A spin-5 Bose gas with collision energies 7, 6, 0, 3, 3, 3: bounds for all particle numbers

N bosons of spin f = 5 share one spatial mode, so each has 11 states. With n_F the number of pairs of total spin F = 0, 2, 4, 6, 8, 10,
H = 7 n₀ + 6 n₂ + 3 n₆ + 3 n₈ + 3 n₁₀.
Bound the ground-state energy E_N for every N, and the energy per pair e = lim 2E_N/N².

Bounds are rounded outwards (lower ones down, upper ones up), and the certificate's constant and x_F terms down. Gaps and percentages come from the printed numbers, and pair fractions are rounded to sum to 1.

The energy per pair is linear in the fractions x_F of pairs with each F, and any condensate bounds it from above. In one Zeeman state the x_F are squared Clebsch–Gordan coefficients, and the energies are about 3 for |5⟩, 3 for |4⟩, 3 for |3⟩, 2.266 for |2⟩, 3.105 for |1⟩ and 3.336 for |0⟩. The lowest has x = (0, 0, 35/143, 168/935, 252/1235, 120/323). Among all superpositions of two Zeeman states, the following have the two lowest interior minima. The state √p |5⟩ + √(1 − p) |−2⟩ has 3 p² + (324/143) (1 − p)² + (606/143) p(1 − p), which is 321/143 ≤ 2.2448 at p = 1/7. The state √p |5⟩ + √(1 − p) |−3⟩ has 3 p² + 3 (1 − p)² + (486/143) p(1 − p), which is 336/143 ≤ 2.3497 at p = 1/2. A search over all 11 amplitudes finds nothing below the best of these, so e ≤ 2.2448, with x ≈ (0, 0, 0.252, 0.269, 0.185, 0.294).

For k = 1, …, 10, the rank-k multipole's square, N + 2 Σ R_k(F) n_F with the 6j symbol R_k(F) = 11{5 5 F; 5 5 k}, isn't negative. So G_k = Σ R_k(F) x_F ≥ −1/(N − 1), which tends to 0. Minimizing over the x_F under such conditions bounds e from below. Start from e ≥ 0 at x₄ = 1, and each time impose the violated one that gains most. Only the closest runners-up are named, and bounds come from the unrounded minima.
1. G₄ = (234 x₀ + 36 x₂ − 107 x₄ + 36 x₆ + 36 x₈ + 36 x₁₀)/234 is −0.457 there. Imposing G₄ ≥ 0 gives e ≥ 2.1964, at x₀ = 107/341 and x₄ = 234/341. In its place, G₇ (which was −0.41) would give 1.5817 and G₁ (which was −0.67) would give 1.3333.
2. G₇ = (−6630 x₀ + 3366 x₂ − 2720 x₄ + 2439 x₆ + 1089 x₈ + 25 x₁₀)/6630 is −0.595 there. Imposing G₇ ≥ 0 gives e ≥ 2.2339, at x₀ ≈ 0.070, x₄ ≈ 0.349 and x₆ ≈ 0.581. In its place, G₁ (which was −0.77) would give 2.2268, G₅ (which was −0.14) would give 2.2093 and G₃ (which was −0.11) would give 2.2079.
3. G₁ = (−30 x₀ − 27 x₂ − 20 x₄ − 9 x₆ + 6 x₈ + 25 x₁₀)/30 is −0.477 there. Imposing G₁ ≥ 0 gives e ≥ 2.2422, at x₀ ≈ 0.016, x₄ ≈ 0.274, x₆ ≈ 0.346 and x₁₀ ≈ 0.364. In its place, G₂ (which was −0.098) would give 2.2374.
4. G₅ = (−156 x₀ + 22 x₂ + 40 x₄ − 59 x₆ + 66 x₈ + 9 x₁₀)/156 is −0.056 there. Imposing G₅ ≥ 0 gives e ≥ 2.2424, at x₀ ≈ 0.015, x₄ ≈ 0.272, x₆ ≈ 0.299, x₈ ≈ 0.093 and x₁₀ ≈ 0.321.
All 10 now hold. As Σ x_F = 1,
7 x₀ + 6 x₂ + 3 x₆ + 3 x₈ + 3 x₁₀ ≥ 2.24245 + 4.833 G₄ + 0.05529 G₇ + 0.01626 G₁ + 0.003903 G₅ + 3.00002 x₂,
so for every N, 2.24245 N(N − 1) − 4.908453 N ≤ 2E_N ≤ (321/143) N(N − 1). This certificate is rounded.

Unrounded, the best condensate has, for k ≤ 8, G₁ ≈ 0.033, G₂ ≈ 0.023, G₃ ≈ 0.21, G₄ = 0, G₅ ≈ 0.058, G₆ ≈ 0.082, G₇ ≈ 0.027, G₈ ≈ 0.14. With its energy rounded up to 2.2448, the excess of 0.00235 over 2.24245 comes from the certificate's terms (multiplier times value in the unrounded state), led by 0.05529·0.0273 for G₇ (64%), 0.01626·0.0333 for G₁ (23%) and 0.003903·0.0577 for G₅ (10%). The other 3% is rounding.

Any q of the bosons have at least the q-particle ground energy, so that energy per pair also bounds e. It can be taken for the plain H, or after subtracting the best multiples of the G_k.
q | levels | e ≥, plain | e ≥, with G_k | gap | time
2 | 6 | 0.0000 | 2.2424 | 0.38% | 1 ms
3 | 18 | 1.2404 | 2.2424 | 0.38% | 0.1 s
4 | 55 | 1.5125 | 2.2424 | 0.38% | 0.2 s
6 | 338 | 1.7805 | 2.2424 | 0.38% | 0.8 s
Gaps are shares of 95/33 − 2.2448, the gain over the mean pair energy. So 2.2424 ≤ e ≤ 2.2448. With the energy capped at that upper bound, the linear program proves that the optimal condensate has x₀ ≤ 0.016 and a spin per boson, √(30 G₁), of at most 2.05.

At finite N, the bounds on E_N are:
N | ≥ (same certificate) | ≥ (linear program at this N) | ≤ (diagonalization) | ≤ (condensate)
5 | 10.1 | 10.1 | 17.4 | 22.5
6 | 18.9 | 18.9 | 26.8 | 33.7
8 | 43.1 | 43.1 | 54.6 | 62.9
9 | 58.6 | 58.6 | 71.8 | 80.9
12 | 118.5 | 118.5 | 135.8 | 148.2